From D towards DQG, one inequality at a time: 1,4-azaborine (C₄H₆BN) with C2–H3 at 2.2 Å, (6e, 6o)

The model geometry is planar C2v, with these bond lengths in Å: B–C1, B–C4 1.52; C1–C2, C3–C4 1.35; C2–N, C3–N 1.36; B–H1 1.17; C1–H2, C4–H6 1.08; C2–H3, C3–H5 1.08; N–H4 1.01. Angles: C4–B–C1 113°, C2–C1–B 120°, H2–C1–B 124°, H3–C2–C1 124°. From there C2–H3 is set to 2.2 Å, the pieces moving rigidly. H is the Coulomb Hamiltonian of 6 electrons in the 6 natural orbitals of a ¹A′ CASSCF/6-31G solution, with 18 inner orbitals (16 a′, 2 a″) kept full. This finite model is defined by its integrals in double precision, and its lower bounds say nothing about the continuum.

Orbitals (Cs labels; main atomic weights):
1 (a′): σ(C1–C2); C1 2p 41%, C2 2p 27%, C2 2s 23%
2 (a″): π(C1–C2); C1 2p 49%, C2 2p 42%
3 (a′): σ(C2–H3); H3 1s 51%, C2 2p 36%
4 (a′): σ*(C2–H3); H3 1s 48%, C2 2p 35%
5 (a″): π*(C1–C2); C2 2p 50%, C1 2p 40%
6 (a′): σ*(C1–C2); C1 2p 32%, C2 2p 25%, C2 2s 20%

The determinant Φ with occupations |222000⟩ lies at −233.8109 hartree. E is H's lowest singlet eigenvalue, in millihartree (mEh) from there, and −E will be called the correlation energy. Starting from the D lower bound, how much does each short violated inequality of type Q or G buy?

Energy bounds are rounded outwards (lower ones down, upper ones up). The gaps and percentages that follow come from the printed numbers.

⟨H⟩ is linear in the one- and two-electron density matrices (the moments), so its minimum under conditions that every state obeys is a lower bound, here certified in interval arithmetic. The minimizing moments are called the optimum. With annihilators a, occupations n = a†a and their total N, ⟨B†B⟩ ≥ 0 for any linear combination B of monomials aa (D), a†a† (Q) or a†a (G). The moments are spin-invariant, and obey the sum rules ⟨X(N − 6)⟩ = ⟨XS_z⟩ = 0 for X = 1 or a†a.

Full CI (95 ¹A′ functions) gives a state Ψ with the leading weights |222000⟩ 0.811, |220200⟩ 0.143, |202020⟩ 0.020, |211110⟩ 0.0075, |112011⟩ 0.0072, |200220⟩ 0.0037 and occupations 1.981, 1.934, 1.693, 0.308, 0.066, 0.017. Ψ proves E ≤ −132.44 and is numerically exact, so a lower bound's gap to that is its own slack. D gives E ≥ −1953.9, a gap of 1375% of the correlation energy, and DQG gives E ≥ −139.47 (5.3%, in 0.2 s). Each step below finds a few monomials that expose a violation in the last optimum, imposes the condition on all their combinations (a small block of its matrix), and minimizes again. Progress is given as a share of the way from D to DQG. Moments are uncertified, and those of the D optimum include the occupations 2.957, 0.001, 2.302, 0.728, 0.000, 0.012.

Step 1. The optimum violates G on orbitals 1 [σ(C1–C2)] and 3 [σ(C2–H3)]. For B = a†₁↑a₃↓, B†B = (1−n₁↑)n₃↓ = n₃↓ − n₁↑n₃↓ has the mean 0.007 in Ψ, but −2.221 in that optimum. Then E ≥ −1308.1, up by 645.8, and 36% of the way.

Step 2. The optimum violates G on orbitals 1 [σ(C1–C2)] and 4 [σ*(C2–H3)]. For B = a†₁↑a₄↓, B†B = (1−n₁↑)n₄↓ = n₄↓ − n₁↑n₄↓ has the mean 0.002 in Ψ, but −2.170 in that optimum. Then E ≥ −1041.3, up by 266.8, and 50% of the way.

Step 3. The optimum violates G on orbitals 2 [π(C1–C2)] and 3 [σ(C2–H3)]. For B = a†₃↑a₂↓, B†B = n₂↓(1−n₃↑) = n₂↓ − n₂↓n₃↑ has the mean 0.145 in Ψ, but −0.774 in that optimum. Then E ≥ −989.6, up by 51.7, and 53% of the way.

Step 4. The optimum violates G on orbitals 1 [σ(C1–C2)], 2 [π(C1–C2)] and 3 [σ(C2–H3)]. Take B₁ = a†₃↑a₂↓ and B₂ = a†₁↑a₂↓.
rounded mean of | Ψ | after step 3
B₁†B₁ = n₂↓(1−n₃↑) = n₂↓ − n₂↓n₃↑ | 0.145 | 0.000
B₂†B₂ = (1−n₁↑)n₂↓ = n₂↓ − n₁↑n₂↓ | 0.005 | −0.015
B₁†B₂ = −n₂↓a†₁↑a₃↑ | −0.001 | −0.718
The last column's −0.015 for B₂ is already impossible, and the cross term makes it worse. For B = B₁ + B₂, ⟨B†B⟩ = 0.000 − 0.015 − 2×0.718 = −1.451, against 0.148 in Ψ. Then E ≥ −938.2, up by 51.4, and 56% of the way.

Step 5. The optimum violates Q on orbitals 1 [σ(C1–C2)] and 2 [π(C1–C2)]. Take B₁ = a†₁↑a†₁↓ and B₂ = a†₂↑a†₂↓.
rounded mean of | Ψ | after step 4
B₁†B₁ = (1−n₁↑)(1−n₁↓) = 1 − n₁↑ − n₁↓ + n₁↑n₁↓ | 0.004 | 0.429
B₂†B₂ = (1−n₂↑)(1−n₂↓) = 1 − n₂↑ − n₂↓ + n₂↑n₂↓ | 0.024 | −0.008
B₁†B₂ = a₁↓a₁↑a†₂↑a†₂↓ = a†₂↑a†₂↓a₁↓a₁↑ | 0.003 | −0.879
The last column's −0.008 for B₂ is already impossible, and the cross term makes it worse. For B = B₁ + B₂, ⟨B†B⟩ = 0.429 − 0.008 − 2×0.879 = −1.337, against 0.034 in Ψ. Then E ≥ −905.6, up by 32.6, and 58% of the way.

Step 6. The optimum violates G on orbitals 1 [σ(C1–C2)] and 3 [σ(C2–H3)]. Take B₁ = a†₃↓a₁↓ and B₂ = a†₁↑a₃↑.
rounded mean of | Ψ | after step 5
B₁†B₁ = n₁↓(1−n₃↓) = n₁↓ − n₁↓n₃↓ | 0.152 | −0.086
B₂†B₂ = (1−n₁↑)n₃↑ = n₃↑ − n₁↑n₃↑ | 0.008 | −0.288
B₁†B₂ = a†₁↓a₃↓a†₁↑a₃↑ = a†₁↑a†₁↓a₃↓a₃↑ | 0.003 | −0.939
The last column's −0.288 for B₂ is already impossible, and the cross term makes it worse. For B = B₁ + B₂, ⟨B†B⟩ = −0.086 − 0.288 − 2×0.939 = −2.252, against 0.166 in Ψ. Then E ≥ −881.6, up by 24.0, and 59% of the way.

Step 7. The optimum violates G on orbitals 1 [σ(C1–C2)], 3 [σ(C2–H3)] and 4 [σ*(C2–H3)]. Take B₁ = a†₁↑a₃↑ and B₂ = a†₁↑a₄↑.
rounded mean of | Ψ | after step 6
B₁†B₁ = (1−n₁↑)n₃↑ = n₃↑ − n₁↑n₃↑ | 0.008 | 0.012
B₂†B₂ = (1−n₁↑)n₄↑ = n₄↑ − n₁↑n₄↑ | 0.002 | −0.051
B₁†B₂ = (1 − n₁↑)a†₃↑a₄↑ | 0.000 | −0.559
The last column's −0.051 for B₂ is already impossible, and the cross term makes it worse. For B = B₁ + B₂, ⟨B†B⟩ = 0.012 − 0.051 − 2×0.559 = −1.157, against 0.010 in Ψ. Then E ≥ −798.6, up by 83.0, and 64% of the way.

Step 8. The optimum violates Q on orbitals 1 [σ(C1–C2)] and 2 [π(C1–C2)]. Take B₁ = a†₁↑a†₂↓ and B₂ = a†₁↓a†₂↑.
rounded mean of | Ψ | after step 7
B₁†B₁ = (1−n₁↑)(1−n₂↓) = 1 − n₁↑ − n₂↓ + n₁↑n₂↓ | 0.004 | −0.148
B₂†B₂ = (1−n₁↓)(1−n₂↑) = 1 − n₁↓ − n₂↑ + n₁↓n₂↑ | 0.004 | −0.148
B₁†B₂ = a₂↓a₁↑a†₁↓a†₂↑ = a†₁↓a†₂↑a₂↓a₁↑ | −0.003 | 0.517
The last column's −0.148 for B₁ is already impossible, and the cross term makes it worse. For B = B₁ − B₂, ⟨B†B⟩ = −0.148 − 0.148 − 2×0.517 = −1.330, against 0.014 in Ψ. Then E ≥ −768.4, up by 30.2, and 65% of the way.

Step 9. The optimum violates Q on orbitals 1 [σ(C1–C2)], 3 [σ(C2–H3)] and 4 [σ*(C2–H3)]. Take B₁ = a†₁↑a†₃↑ and B₂ = a†₃↑a†₄↑.
rounded mean of | Ψ | after step 8
B₁†B₁ = (1−n₁↑)(1−n₃↑) = 1 − n₁↑ − n₃↑ + n₁↑n₃↑ | 0.001 | 0.057
B₂†B₂ = (1−n₃↑)(1−n₄↑) = 1 − n₃↑ − n₄↑ + n₃↑n₄↑ | 0.003 | −0.059
B₁†B₂ = (1 − n₃↑)a†₄↑a₁↑ | 0.000 | −0.369
The last column's −0.059 for B₂ is already impossible, and the cross term makes it worse. For B = B₁ + B₂, ⟨B†B⟩ = 0.057 − 0.059 − 2×0.369 = −0.740, against 0.004 in Ψ. Then E ≥ −713.1, up by 55.3, and 68% of the way.

Step 10. The optimum violates G on orbitals 1 [σ(C1–C2)] and 3 [σ(C2–H3)]. Take B₁ = a†₁↑a₁↓ and B₂ = a†₁↑a₃↓.
rounded mean of | Ψ | after step 9
B₁†B₁ = (1−n₁↑)n₁↓ = n₁↓ − n₁↑n₁↓ | 0.005 | 0.090
B₂†B₂ = (1−n₁↑)n₃↓ = n₃↓ − n₁↑n₃↓ | 0.007 | 0.000
B₁†B₂ = (1 − n₁↑)a†₁↓a₃↓ | 0.000 | −0.374
In the last column B₂ has a mean square of about zero, which by Cauchy–Schwarz leaves no room for such a cross term. For B = B₁ + B₂, ⟨B†B⟩ = 0.090 + 0.000 − 2×0.374 = −0.658, against 0.012 in Ψ. Then E ≥ −674.8, up by 38.3, and 70% of the way.

Some later steps, taken in the same way:
step | type | the block's lowest eigenvalue | E ≥ | of the way | gap over −E
15 | G | −0.24 | −625.0 | 73% | 372%
20 | G | −0.14 | −583.6 | 76% | 341%
30 | Q | −0.071 | −521.2 | 79% | 294%
40 | G | −0.11 | −459.7 | 82% | 247%

At step 10, withdrawing the block of step 1, 2, 3, 4, 5, 6, 7, 8, 9 or 10 would cost under 0.1, 21.4, under 0.1, 127.6, 74.7, 7.6, 66.2, 51.9, 70.2 or 38.3 mEh. After step 40, the whole matrices still have an eigenvalue of −0.23 in Q and −0.98 in G.